Bose–Hubbard model on the ABAB chain at filling 3/2

Each site of the infinite ABAB chain (sites of two types alternate) holds any number of bosons, n = b†b. An A site (1/2 of all) has 2 neighbours, and a B site has 2 neighbours.
H = −Σ_⟨ij⟩ K_ij + Σ u_i, with K_ij = b_i†b_j + h.c. and u = 10n(n − 1), to which B sites add 16n.
Bound e, the lowest energy per site at mean density ⟨n⟩ = 3/2.

Bounds and percentage ranges are rounded outwards (lower ends down, upper ends up). Gaps and other percentages come from the printed numbers.

Anderson's bound writes H as a sum of overlapping cluster Hamiltonians h, each at least its lowest level. A chemical potential handles the density: replacing u by v = u − 21n shifts e by −31.5. Each h conserves N = Σ n, so small N can be diagonalized (levels at or near the minimum are rounded down, to certified floors). For the tail of large N, h is bounded by a sum of one-site floors, since ±K_ij ≤ n_i + n_j.
A bond, from A to B, has h = −K₁₂ + ½v₁ + ½v₂. On |0, 3⟩, |1, 2⟩, |2, 1⟩, |3, 0⟩ it is [45/2, −√3, 0, 0; −√3, −11/2, −2, 0; 0, −2, −27/2, −√3; 0, 0, −√3, −3/2]. For N = 0…3 the lowest levels are 0, −10.6231, −13.8164, −14.20033. For whole n the floor is 5n² − 16.5n ≥ 8n − 29 on A and 5n² − 8.5n ≥ 8n − 13 on B, so h ≥ 8N − 42, which is at least −10 from N = 4 on. So e ≥ 31.5 − 14.20033 ≥ 17.2996.

For the star of bonds around an A site, let h be 0.78u − 22.6n at the centre, plus the mean of 0.19u − 6.1n − 0.98K over its 2 neighbours. For N = 0…7 the lowest levels are 0, −22.6228, −29.7713, −31.5547, −33.07982, −33.0711, −32.6365, −30.8544. For whole n the floor is 7.8n² − 31.38n ≥ 2n − 35.56 on the centre and 0.95n² − 2.97n ≥ 2n − 6.36 on each of 2 tips, so h ≥ 2N − 48.28, which is at least −32.28 from N = 8 on.
For the star of bonds around a B site, let h be 0.81u − 21n at the centre, plus the mean of 0.22u − 4.5n − 1.02K over its 2 neighbours. For N = 0…6 the lowest levels are 0, −8.1285, −10.537, −12.7762, −13.07854, −13.0696, −11.3068. For whole n the floor is 8.1n² − 17.16n ≥ 2n − 11.06 on the centre and 1.1n² − 3.86n ≥ 2n − 7.68 on each of 2 tips, so h ≥ 2N − 26.42, which is at least −12.42 from N = 7 on.
The stars add up to H with u replaced by u − 27.1n, so e ≥ 40.65 + 1/2 × (−33.07982) + 1/2 × (−13.07854) ≥ 17.5708.

Trial states bound e from above. The best Gutzwiller product of one-site states that was found has n = 2 on A, and n = 1 on B. On-site energy 18 and hopping 0 give, allowing 0.0001 for rounding errors, e ≤ 18.0001. Products of clusters of 2 sites, holding 1/2 of the bonds, give 17.8160. Matrix-product states of bond dimension 2, 4, 8 and 12 give 17.7565, 17.6278, 17.6278 and 17.6278.

In the table, a cluster's bonds first have equal weights within a class, each with its share of its ends. Then each u, n and bond gets its own weight. The chemical potential is optimized for every entry. Sectors up to the listed N are certified one by one, on symmetric states, which hold the lowest level by Perron–Frobenius. An asterisk means that the tail's floor is reached, so a higher N could do better. Gaps from the reweighted bounds to 17.6278 are relative to T = 0.739, the size of the hopping energy in the matrix-product state.
clusters | sites | N ≤ | states in the largest sector | e ≥ (equal) | e ≥ (reweighted) | gap | seconds
bonds | 2 | 24 | 25 | 17.2996 | 17.2996 | 44% | 0.1
stars | 3, 3 | 8 | 25 | 17.5054 | 17.5753 | 7.1% | 0.2
4 consecutive sites | 4 | 12 | 455 | 17.5481 | 17.6109 | 2.3% | 0.9
5 consecutive sites | 5, 5 | 18 | 3685 | 17.5681 | 17.6232* | 0.62% | 5
6 consecutive sites | 6 | 22 | 80730 | 17.5801 | 17.6253* | 0.34% | 100
7 consecutive sites | 7, 7 | 16 | 37389 | 17.5880 | 17.6244* | 0.46% | 18

For the 6 consecutive sites, leaving the weights of n, of u or of the bonds unoptimized gives 17.5967, 17.5962 or 17.6069. With all weights free, also making equivalent sites agree on every P(n) up to n = 5 is inconclusive, as that search ended with a weaker bound. Thus 17.6253 ≤ e ≤ 17.6278, and the Gutzwiller bound is too high by 50% to 51% of T.

With the hopping scaled by s, using reweighted 4 consecutive sites:
s | e ≥ | Gutzwiller e ≤ | its largest |⟨b⟩|
1/4 | 17.9764 | 18.0001 | 0
1/2 | 17.9051 (limited by the tail) | 18.0001 | 0
3/4 | 17.7841 | 18.0001 | 0
5/4 | 17.3836 | 18.0000 | 0.12
3/2 | 17.1022 | 17.9063 | 0.66
2 | 16.3880 | 17.3751 | 0.93
As e is concave in s, the true hopping energy at s = 1 is at least (17.3836 − 17.6278)/0.25 = −0.9768 and at most (17.6278 − 17.7841)/0.25 = −0.6252.